Testing second-order perturbation theory for a quadratic-plus-sextic potential on the line

A particle on the line has H = −d²/dx² + V with V = x⁶/4 + 4x² (ħ²/2m = 1). E₀ is its lowest energy among odd states. Let C be the energy through second order in P = x⁶/4. First order is too high and the second-order term is negative, which suggests E₀ ≥ C. Prove or refute this.

Bounds are rounded outwards (lower ones down, upper ones up), and in the proof C is rounded towards E₀. Gaps and percentages come from the rounded numbers as printed.

Writing ψ = xf(|x|) makes f a radial function in 3 dimensions, with ∇²f = f″ + 2f′/x and weight x². Below, x stands for |x|.

Without P the state is φ = e^(−x²), at energy 6. Averaging over the normalized φ², ⟨xⁿ⁺²⟩/⟨xⁿ⟩ = (n + 3)/4, so ⟨x²⟩ = 3/4, ⟨x⁴⟩ = 15/16, ⟨x⁶⟩ = 105/64, ⟨x⁸⟩ = 945/256, ⟨x¹⁰⟩ = 10395/1024 and ⟨x¹²⟩ = 135135/4096. Then the first order is ⟨x⁶/4⟩ = 105/256. The correction gφ solves −∇²g + 4xg′ = 105/256 − x⁶/4, and matching powers gives g = −x⁶/96 − 7x⁴/256 − 35x²/512. The second order is
  ⟨g(P − 105/256)⟩ = ⟨−x¹²/384 − 7x¹⁰/1024 − 35x⁸/2048 + 35x⁶/8192 + 735x⁴/65536 + 3675x²/131072⟩ = −45045/524288 − 72765/1048576 − 33075/524288 + 3675/524288 + 11025/1048576 + 11025/524288 = −47145/262144
so C = 6 + 105/256 − 47145/262144 < 6.2304.

For real W(x), integrating ‖f′ + Wf‖² by parts gives H = A†A + U, with A = d/dx + W and U = V + div W − W², where div W = W′ + 2W/x (it is enough to treat f that vanish near x = 0). As A†A ≥ 0, E₀ ≥ inf U, and a number lies under U if the difference can be written with no negative term. With W = bx³ + ax, U = (1/4 − b²)x⁶ − 2abx⁴ + (−a² + 5b + 4)x² + 3a, and inf U is largest near a = 2.08 and b = 0.126. For W = 7x³/50 + 52x/25,
  div W = 7x²/10 + 156/25 and W² = 49x⁶/2500 + 364x⁴/625 + 2704x²/625
  U = 144x⁶/625 − 364x⁴/625 + 467x²/1250 + 156/25
  U − 156/25 = 144x⁶/625 − 364x⁴/625 + 467x²/1250 = (144/625)x²(x² − 91/72)² + x²/180 ≥ 0
so E₀ ≥ 156/25 = 6.24. That exceeds C, so the claim is true here.

Upper bound. The mean energy of any trial state is at least E₀. The state f = e^(−ax²/2) has ⟨xⁿ⁺²⟩/⟨xⁿ⟩ = (n + 3)/(2a), and kinetic energy 3a/2. So ⟨H⟩ = 3a/2 + 105/(32a³) + 6/a, which has a minimum near a = 2.29, and a = 7/3 gives E₀ ≤ 7/2 + 405/1568 + 18/7 = 9925/1568 < 6.3298.

A more flexible state does better. Take f = (1 + 14x²/25)φ with φ = e^(−3x²/2), so that f′/φ = −42x³/25 − 47x/25. Averaging over the normalized φ², ⟨xⁿ⁺²⟩/⟨xⁿ⟩ = (n + 3)/6, so ⟨x²⟩ = 1/2, ⟨x⁴⟩ = 5/12, ⟨x⁶⟩ = 35/72, ⟨x⁸⟩ = 35/48 and ⟨x¹⁰⟩ = 385/288. Then
  norm = ⟨196x⁴/625 + 28x²/25 + 1⟩ = 49/375 + 14/25 + 1 = 634/375
  kinetic = ⟨1764x⁶/625 + 3948x⁴/625 + 2209x²/625⟩ = 343/250 + 329/125 + 2209/1250 = 3607/625
  potential = ⟨49x¹⁰/625 + 7x⁸/25 + 3761x⁶/2500 + 112x⁴/25 + 4x²⟩ = 3773/36000 + 49/240 + 26327/36000 + 28/15 + 2 = 3533/720
and E₀ ≤ (3607/625 + 3533/720)/(634/375) < 6.3160.

So 6.2400 ≤ E₀ ≤ 6.3160, a gap of 1.2% of the height above the bottom of the well. Numerically (uncertified) E₀ ≈ 6.31328. On the same scale the lower bound misses it by 1.2%, and the upper bounds 6.3298 and 6.3160 by 0.26% and 0.043%. C ≈ 6.23031 lies below the numerical E₀ by 1.3% of that scale.